Proving the ground-state spin of a seven-site cluster with 12 bonds as a site energy varies

The seven sites have one orbital each, and the 12 bonds are 1–2–…–7, 1–7, 2–7, 3–5, 3–6, 4–6 and 5–7. The Hamiltonian is H = −t Σ hᵢⱼ + Σ εᵢnᵢ + U Σ nᵢ↑nᵢ↓, where hᵢⱼ = Σσ (c†ᵢσ cⱼσ + h.c.) hops along a bond. Here t = 1 and U = 4, so energies are in units of t. The site energy εᵢ is −1 on site 7, and 0 elsewhere.

Let H(λ) be this Hamiltonian with the energy of site 1 lowered by λ. E(S) is the finite model's lowest energy with six electrons and total spin S. Which spin is lowest at each point of 2 ≤ λ ≤ 6?

Lower bounds are rounded down, intervals where the spin is proved are rounded inwards, and those that contain a crossing outwards. Percentages come from the printed intervals.

Values on a grid prove nothing in between, but each E is a minimum of functions linear in λ, and so is concave. It therefore lies above the chord through any two lower bounds, between their points, and below the straight line ⟨H(λ)⟩ of any one trial state, whose slope is that state's occupation of the shifted sites, with a minus sign. The lower bounds below come from verified Cholesky factorizations (the numbers of multiplets are 490 for S = 0 and 588 for S = 1; 0.8 s in all), and the lines from the lowest state at each point, rounded upwards.

λ | E(0) ≥ | line above E(0) | E(1) ≥ | line above E(1) | other spins ≥
2 | −9.8342 | −7.6367 − 1.0986λ | −9.4908 | −7.0486 − 1.221λ | −7.8557
3.5 | −11.6565 | −6.9058 − 1.3572λ | −11.5628 | −6.1221 − 1.5544λ | −9.4114
4 | −12.3677 | −6.3928 − 1.4937λ | −12.3672 | −5.7274 − 1.6599λ | −9.9689
4.05 | −12.4428 | −6.33 − 1.5093λ | −12.4504 | −5.6895 − 1.6693λ | −10.0266
5 | −14.0209 | −5.0386 − 1.7964λ | −14.1073 | −5.078 − 1.8058λ | −11.2459
6 | −15.8916 | −4.3763 − 1.9191λ | −15.9557 | −4.6603 − 1.8825λ | −12.8489

The lines above E(0) from λ = 2 and 3.5 meet at λ ≈ 2.8264, at a height of −10.7418. The nearest rival chord, under E(1), is at −10.6323 there and clears both ends too, so S = 0 on that whole interval. Between λ = 3.5 and 4, the chord under E(1) minus the line −6.9058 − 1.3572λ above E(0) goes from 0.0932 to −0.0326, which gives S = 0 from 3.5 up to 3.870. The points were chosen one at a time, each near the middle of a long stretch that was still open. Using every interval's chords and the lines from its two ends, they decide this much:

point added | proved | share of the range left open
2 and 6 | S = 0 on (2, 2.66); S = 1 on (5.83, 6) | 79%
4 | S = 0 on (2, 3.01) and (3.993, 4.001); S = 1 on (5.472, 6) | 61%
5 | S = 0 on (2, 3.01) and (3.993, 4.001); S = 1 on (4.105, 6) | 27%
3.5 | S = 0 on (2, 4.001); S = 1 on (4.105, 6) | 2.6%
4.05 | S = 0 on (2, 4.0023); S = 1 on (4.0045, 6) | 0.055%

The singlet and the triplet cross somewhere in 4.0023 ≤ λ ≤ 4.0045. At λ = 4 their lines' slopes are −1.4937 and −1.6599, so raising λ favours the triplet.